Exactly solvable pieces for the spin-2 Heisenberg model on a modulated simple cubic lattice, J = (1, 3/4, 1/2)

Spins 2 sit on an infinite simple cubic lattice with a periodic pattern of couplings. Its 3D cell has five sites (A1, A2, B, C1, C2), and B(−1,0,0) is B shifted by (−1,0,0) cells. Each cell's 15 bonds form three symmetry classes:
class 1, J₁ = 1: A1–B, A1–B(−1,0,0), A1–B(0,−1,0), A2–B, A2–B(0,−1,0), A2–B(1,−1,0) (making sheets)
class 2, J₂ = 3/4: A1–C1, A1–C1(−1,0,0), A1–C1(−1,1,0), A2–C2(0,0,1), A2–C2(1,0,1), A2–C2(1,−1,1) (making sheets)
class 3, J₃ = 1/2: C1–C2, C1–C2(0,−1,0), C1–C2(1,−1,0) (making sheets)
H = Σ J Sᵢ·Sⱼ counts each bond once, with ħ = 1. Bound the ground-state energy per site, e.

Decimal bounds are rounded outwards (lower ones down, upper ones up). Gaps and percentages come from the printed numbers.

Let cₖ be the mean of ⟨S·S⟩ over class k. The classes have 6/5, 6/5 and 3/5 bonds per site, so e = (6/5)c₁ + (9/10)c₂ + (3/10)c₃. An operator inequality on a small piece, averaged over its symmetry copies, constrains c₁, c₂ and c₃ in any state. Minimizing e under such constraints gives a lower bound. A piece's sites are numbered as listed, and a sum of spins shares its letter with its quantum number.

Single bonds allow −6 ≤ c₁, c₂, c₃ ≤ 4, so e ≥ −72/5, with the optimum c = (−6, −6, −6).

Stars.
(a) On the six-arm star {A1, B, C1, B(−1,0,0), B(0,−1,0), C1(−1,0,0), C1(−1,1,0)}, K = S₂+…+S₇ and T = S₁+K give S₁·K = (1/2)T(T+1) − (1/2)K(K+1) − 3, with minimum −26 at (K, T) = (12, 10) (next −24 at (11, 9), then −22 at (10, 8)). Its bonds 1–2, 1–4, 1–5 (class 1) and 1–3, 1–6, 1–7 (class 2) give 3c₁ + 3c₂ ≥ −26, which the last optimum's −36 violates.
(b) The six-arm star {B, A1, A2, A1(1,0,0), A1(0,1,0), A2(0,1,0), A2(−1,1,0)} has the levels of (a). Its six bonds of class 1 give 6c₁ ≥ −26, which the last optimum's −36 violates.
(c) The six-arm star {C1, A1, C2, A1(1,0,0), C2(0,−1,0), A1(1,−1,0), C2(1,−1,0)} has the levels of (a). Its bonds 1–2, 1–4, 1–6 (class 2) and 1–3, 1–5, 1–7 (class 3) give 3c₂ + 3c₃ ≥ −26, which the last optimum's −36 violates.
By (a), (b) and (c), e = (1/5)(3c₁ + 3c₂) + (1/10)(6c₁) + (1/10)(3c₂ + 3c₃) ≥ −26/5 − 13/5 − 13/5 = −52/5, now at c = (−13/3, −13/3, −13/3).

Complete multipartite pieces.
(d) On the square {A1, A2, B, B(0,−1,0)} (opposite corners first), K = S₁+S₂, L = S₃+S₄ and T = K+L give K·L = (1/2)T(T+1) − (1/2)L(L+1) − (1/2)K(K+1), with minimum −20 at (K, L, T) = (4, 4, 0) (next −19 at (4, 4, 1)). Its four bonds of class 1 give 4c₁ ≥ −20, which the last optimum's −52/3 satisfies.
They gain nothing, as c = (−13/3, −13/3, −13/3) still satisfies all 3 inequalities kept for these pieces. The others are 2c₂ + 2c₃ ≥ −20, from equal weights on the square {A1, C2, C1, C1(−1,1,0)} (opposite corners first); and 2c₁ + 2c₂ ≥ −20, from equal weights on the square {A1, A1(1,0,0), B, C1} (opposite corners first).

Trial states give upper bounds.
Put B and C1 down and A1, A2 and C2 up, reversing with each step along the third axis. Then 6 of 6, 6 of 6 and 3 of 3 bonds are antiparallel, so c = (−4, −4, −4) and e ≤ −48/5 = −9.6.
On each antiparallel bond, with i up and j down, now apply exp(−2iθ SˣᵢSʸⱼ), and write s = sin θ, u = cos θ. These gates commute, and a partner of spin S shortens a site's mean spin by u^(2S). Summing 2S over a site's partners gives m = 24. With g = uᵐ⁻¹, a gated bond's ⟨S·S⟩ is multiplied by gᵢgⱼ + s(gᵢ + gⱼ):
  c₁ = −4u⁴⁶ − 8su²³
  c₂ = −4u⁴⁶ − 8su²³
  c₃ = −4u⁴⁶ − 8su²³
At s = 0.04, c ≈ (−4.1695, −4.1695, −4.1695) and e ≤ −10.0068.

Each row keeps the pieces above it, except in the last column. Gaps run from the exact fractions above to the −10.0068 of the gated state, relative to its magnitude.
pieces added | inequalities kept for these pieces (the strongest for each left side) | e ≥ | gap | e ≥ from these and single bonds
single bonds | 6 | −14.4000 | 44% | −14.4000
stars | 13 | −10.4000 | 3.9% | −10.4000
complete multipartite pieces | 3 | −10.4000 | 3.9% | −12.0000
The last column also rests on:
  for complete multipartite pieces, e = (3/20)(4c₁) + (3/20)(2c₂ + 2c₃) + (3/10)(2c₁ + 2c₂) ≥ −3 − 3 − 6 = −12
Of the inequalities kept in all rows together, ten aren't printed above, as no bound in the table needs them.

So −10.4000 ≤ e ≤ −10.0068. The gated state leaves slack 0.9830 in (a), 0.9830 in (b) and 0.9830 in (c). Multiplied by 1/5, 1/10 and 1/10, that is 50%, 25% and 25% of the gap of 0.3932. With e ≤ −10.0068, single bonds and the lettered inequalities force −4.334 ≤ c₁ ≤ −3.678; −4.989 ≤ c₂ ≤ −3.678; −4.989 ≤ c₃ ≤ −3.022.

Varying J₂ alone also uses:
  3c₃ ≥ −14, from equal weights on the three-arm star {C1, C2, C2(0,−1,0), C2(1,−1,0)}
  c₁ + 3c₂ ≥ −18, from equal weights on the four-arm star {A1, B, C1, C1(−1,0,0), C1(−1,1,0)}
The bound is then a broken line:
J₂ | optimal c | e ≥
0 to 1/4 | (−13/3, −4, −14/3) | −33/5 − (24/5)J₂
1/4 to 5/4 | (−13/3, −13/3, −13/3) | −13/2 − (26/5)J₂
5/4 to 2 | (−4, −14/3, −4) | −6 − (28/5)J₂